Weighted clusters for the SU(3) Heisenberg model on the stacked martini lattice, J = (1, 1, 1, 1)

SU(3) spins, each with three colours, sit on the infinite stacked martini lattice (identical layers directly above each other). Its 3D cell has four sites (A1 to A3, B), and B(0,−1,0) is B shifted by (0,−1,0) cells. Each cell's ten bonds form four symmetry classes:
class 1, J₁ = 1: A1–A2, A1–A3, A2–A3 (in a layer, making triangles)
class 2, J₂ = 1: A1–B(0,−1,0), A2–B(−1,0,0), A3–B (in a layer, making three-arm stars)
class 3, J₃ = 1: A1–A1(0,0,1), A2–A2(0,0,1), A3–A3(0,0,1) (between layers, making chains)
class 4, J₄ = 1: B–B(0,0,1) (between layers, making chains)
H = Σ J Pᵢⱼ counts each bond once. Pᵢⱼ swaps two sites' colours. Bound the ground-state energy per site, e.

Bounds are rounded outwards (lower ones down, upper ones up). Unless stated otherwise, gaps and percentages come from the printed numbers.

Let p₁, p₂, p₃, p₄ be the means of ⟨P⟩ over each class. Then e = 0.75 p₁ + 0.75 p₂ + 0.75 p₃ + 0.25 p₄. The contents of Young diagrams with at most three rows show 2p₁ + p₂ + 2p₃ ≥ −2 on a five-arm star (A1, A2, A3, A1(0,0,1), A1(0,0,−1), B(0,−1,0)) and 3p₂ + 2p₄ ≥ −2 on a five-arm star (B, A3, A1(0,1,0), A2(1,0,0), B(0,0,1), B(0,0,−1)). Multiplying by 0.375 and 0.125 and summing gives e ≥ −1.0000.

Any state bounds e from above. These repeat a unit along the given cell vectors, perhaps with commuting or disjoint gates on top, so that interval arithmetic can evaluate them on the infinite lattice.
optimized unit | repeated by | e ≤
eight unentangled spins | (1,0,0) (0,1,1) (0,0,2) | 10⁻⁶
two 10-site clusters | (1,0,1) (1,−1,−1) (0,1,−3) | −0.5066
two 10-site clusters joined by six 3-site and one 2-site gate | (1,0,1) (1,−1,−2) (0,1,−2) | −0.5698

For Anderson's cluster bound, spread one cell's total couplings, 3 for p₁, 3 for p₂, 3 for p₃ and 1 for p₄, over the matching terms in a cluster, to make an operator W. Averaged over its symmetry copies, ⟨W⟩ = 4e in the ground state, so e ≥ λ/4 for its lowest eigenvalue λ. The weights can be tuned, and other terms added with weights that cancel over equivalent places, since neither changes that average. These are four of 18 clusters tried with tuned weights, each the best trade-off of bound and simplicity in its size range, except III, picked as a weaker contrast:
I, a class-3 bond with five of its eight neighbours: A1, A1(0,0,1), B(0,−1,0), B(0,−1,1), A2, A2(0,0,1), A3
II, A1 with its five neighbours and three further sites: A1, A3, A2, B(0,−1,0), A1(0,0,1), A1(0,0,−1), A2(1,−1,0), B(0,−1,1), B(0,−1,−1)
III, A1 with four of its five neighbours and four further sites: A1, A2, A3, A1(0,0,1), A1(0,0,−1), B(0,−1,1), B(0,−1,−1), B(0,−1,2), B(0,−1,−2)
IV, a class-2 bond with its eight neighbours and one further site: A1, B(0,−1,0), A2(1,−1,0), A1(0,0,1), A1(0,0,−1), B(0,−1,1), B(0,−1,−1), A2, A3, A3(0,−1,0), A2(0,−1,0)

The table has certified lower bounds on e, with the number of free weights in brackets. The gap is from a row's best bound to the best trial state's energy, relative to 1.4031, that state's depth below the infinite-temperature energy 5/6.
cluster | sites | bonds by class | equal weights | tuned weights | added pair terms | added three-site terms | gap | seconds
I | 7 | 4+2+2+1 | −1.2798 | −1.1790 (5) | −1.1275 (13) | −1.0989 (34) | 38% | 0.6
II | 9 | 3+4+2+2 | −1.3281 | −1.0134 (4) | −0.9980 (9) | −0.9844 (23) | 30% | 2
III | 9 | 3+2+2+2 | −1.7316 | −1.6549 (1) | −1.4685 (3) | −1.4485 (5) | 63% | 1
IV | 11 | 4+5+2+2 | −1.3281 | −0.9882 (6) | −0.9740 (21) | not run | 29% | 14
On IV, tuned weights close 45% of the gap from −1.3281 and added pair terms 1.9%. The 7 sites of I beat the 9 of III by 0.3496.

Number the sites of IV from 1 to 11. Each row's terms share its weight evenly.
for | terms | equal weight | mean in a ground state of that W | tuned weight
p₁ | 1–8 | 0.75 | −0.314 | 1.49
p₁ | 1–9 | 0.75 | −0.314 | 1.49
p₁ | 8–9 | 0.75 | −1.000 | −0.005
p₁ | 10–11 | 0.75 | −0.945 | 0.025
p₂ | 1–2 | 0.6 | 0.249 | 2.077
p₂ | 2–3 | 0.6 | −0.626 | 0.31
p₂ | 2–10 | 0.6 | −0.409 | 0.337
p₂ | 4–6, 5–7 | 1.2 | −0.682 | 0.276
p₃ | 1–4, 1–5 | 3 | −0.589 | 3
p₄ | 2–6, 2–7 | 1 | −0.326 | 1
Equal weights let p₂ be −0.682 on 4–6 but 0.249 on the equivalent 1–2. Tuning gives these two terms the weights 0.14 and 2.1, and both means become −0.281 in a mixture of the tuned W's lowest states. For the Young diagrams [4,4,3], [5,3,3], [5,4,2], [6,3,2], [7,2,2], W's lowest levels are −3.9531, −3.9520, −3.9413, −3.9187, −3.8607, and no other sector goes below the least of them. With these rounded weights, interval Cholesky factorization proves W ≥ −3.9532, so e ≥ −0.9883. The table's −0.9882 comes from a separate certificate, with the weights tuned to seven decimals.

That optimum still tells apart operators that the lattice makes equivalent. Added terms equalize the sets (a), (b) and (c) in turn, each the best of up to four tried, using seven of the 15 further free weights.
set | added terms | mean just before its turn | weight
(a) | P on 1–6, 1–7 | 0.530 | 0.35
(a) | P on 2–4, 2–5 | 0.658 | 0.089
(a) | P on 3–6, 3–7 | 0.281 | −0.22
(a) | P on 6–10, 7–10 | 0.381 | −0.219
(b) | P on 1–3 | 0.635 | 0.023
(b) | P on 1–10 | 0.579 | 0.021
(b) | P on 3–10 | 0.008 | −0.044
(c) | P on 1–11 | 0.310 | 0.009
(c) | P on 3–9 | 0.061 | −0.004
(c) | P on 8–10 | 0.062 | −0.005
The ten earlier weights are now 1.501, 1.501, −0.004, 0.002, 1.958, 0.351, 0.352, 0.339, 3, 1. With this rounding, W ≥ −3.8964, so e ≥ −0.9741, a gain of 0.0142. With unrounded weights, the three steps bring 66%, 32% and 2% of the gain. The table's −0.9740 comes from a separate certificate, with all 21 free weights tuned to seven decimals.

The best lower bound is the table's entry for IV with added pair terms, whose certificate isn't printed. So −0.9740 ≤ e ≤ −0.5698, which is 0.5698 to 0.9740 below the unentangled state's 0.
uncertified mean | optimum of cluster IV | best trial state | difference × coefficient in e
p₁ | −0.4815 | −0.7059 | −0.1683
p₂ | −0.2524 | −0.0678 | 0.1385
p₃ | −0.3820 | 0.0582 | 0.3302
p₄ | −0.5480 | −0.1329 | 0.1038
The last column adds up to 0.4042, which is cluster IV's gap.

Retuning cluster II, without added terms, at other values of J₄ gives these bounds, beside its uncertified means:
J₄ | e ≥ | p₁ | p₂ | p₃ | p₄
0.25 | −0.9653 | −0.42 | −0.61 | −0.25 | −0.02
0.5 | −0.9705 | −0.44 | −0.57 | −0.25 | −0.15
0.75 | −0.9862 | −0.46 | −0.49 | −0.28 | −0.35
1.25 | −1.0481 | −0.51 | −0.32 | −0.32 | −0.60
1.5 | −1.0883 | −0.51 | −0.25 | −0.35 | −0.68
2 | −1.1801 | −0.51 | −0.14 | −0.40 | −0.78